Temple's bound with a proved gap for a C₈H₆ hydrocarbon with one triangle and one pentagon in the Hubbard model

The molecule is C₈H₆, with the SMILES C=CC1=C2C=C2C=C1. Its eight carbons, numbered in that order, have one π orbital each, and the nine bonds are 1–2–…–8, 3–8 and 4–6. The Hamiltonian is H = −Σ tᵢⱼhᵢⱼ + U Σ nᵢ↑nᵢ↓, where hᵢⱼ = Σσ (c†ᵢσ cⱼσ + h.c.) hops along a bond. The hopping tᵢⱼ is 1.1 on 1–2, 0.9 on 2–3 and 4–6, and 1 on the other bonds, with U = 0.75.

With eight π electrons and total spin 0, this finite lattice model has 1,764 multiplets, with energies E₀ ≤ E₁ ≤ …. We bound E₀ from both sides, using only products of the Hamiltonian with vectors.

Bounds are rounded outwards: lower ones (including Temple's ρ) down, and upper ones (the mean energies) up. Differences and percentages come from the printed numbers.

Temple's inequality says that a state with mean energy m and variance σ² gives E₀ ≥ m − σ²/(ρ − m), provided that m < ρ ≤ E₁. It follows from ⟨(H − E₀)(H − ρ)⟩ ≥ 0. A Ritz value for E₁ is an upper bound, so it can't serve as ρ. But the repulsion is positive, so no level Eⱼ falls as U grows, and at U = 0 all are known. The Hückel levels are −2.440, −1.481, −1.017, −0.495, 0.793, 1.053, 1.615 and 1.971. Listing their occupations from the lowest up, the free singlets begin:

level | occupations | energy
E₀ | 2222 | −10.866
E₁ | 22211 | −9.578
E₂ | 222101 | −9.318
E₃ | 22121 | −9.056
E₄ | 221201 | −8.796
E₅ | 2221001 | −8.756

The free E₁ gives ρ = −9.579, but at U = 0.75 the best trial state has m = −9.4152527, which is above it. So start from E₄ ≥ −8.796 and raise U in steps, with the start and the steps planned from the numerical low spectrum up to the final U. Eⱼ ≥ x means that at most j levels lie below x, so finding i of them in a window under x leaves at most j − i below the window, there and at all larger U. Residuals verify each value to 10⁻⁴ (0.02 s in all, without the planning).

U | known | eigenvalues found below that | conclusion
0.1 | E₄ ≥ −8.796 | −8.8445 | E₃ ≥ −8.845
0.2 | E₃ ≥ −8.845 | −8.9037 | E₂ ≥ −8.904
0.3 | E₂ ≥ −8.904 | −8.9880 | E₁ ≥ −8.989

So ρ = −8.989 is valid at U = 0.75, whereas such a chain from E₂ or E₃ is estimated to end near −9.38 or −9.18. The trial states are Lanczos vectors grown from the free ground singlet, which has Σ⟨nᵢ↑nᵢ↓⟩ = 0.293 + 0.244 + 0.342 + 0.210 + 0.132 + 0.211 + 0.351 + 0.257 = 2.040, and so m ≈ −10.866 + 0.75×2.040. The tridiagonal matrix begins with −9.34, −3.82, −2.58, −0.42, −0.42 on its diagonal and 0.63, 1.68, 2.99, 3.84 beside it. Lehmann's bound is Temple's for the vector of the same Krylov space that makes it highest. Widths are shares of the 0.0793 that m gains in all.

Lanczos steps | m ≥ E₀ | σ² | ρ − m | Temple | width | Lehmann | width
0 | −9.336 | 0.402 | 0.347 | −10.50 | 1468% | −10.50 | 1468%
1 | −9.4081 | 0.0356 | 0.4191 | −9.494 | 108% | −9.486 | 98%
2 | −9.4137 | 0.00789 | 0.4247 | −9.433 | 24% | −9.429 | 19%
3 | −9.4148 | 0.00202 | 0.4258 | −9.4196 | 6.1% | −9.4184 | 4.5%
4 | −9.4151 | 0.000763 | 0.4261 | −9.4169 | 2.3% | −9.4163 | 1.5%
6 | −9.41523 | 0.000108 | 0.42623 | −9.41549 | 0.33% | −9.41539 | 0.20%
8 | −9.4152527 | 0.0000164 | 0.4262527 | −9.415292 | 0.050% | −9.415275 | 0.028%

Taking E₀ ≈ −9.4152527, after one step the upper bound is off by 0.0072 and Temple's by 0.079. The inequality allows the admixed states to sit at ρ, 0.426 above E₀, while their typical excitation energy σ²/(m − E₀) is 0.0356/0.0072 ≈ 4.9. The numerical E₁ ≈ −8.165 in place of ρ would narrow Temple's last bracket by a factor of 2.93. Temple's last bound is −9.415292, and Lehmann's best gives −9.415275 ≤ E₀ ≤ −9.4152527. This singlet is nondegenerate, with the next at least 0.4262527 higher.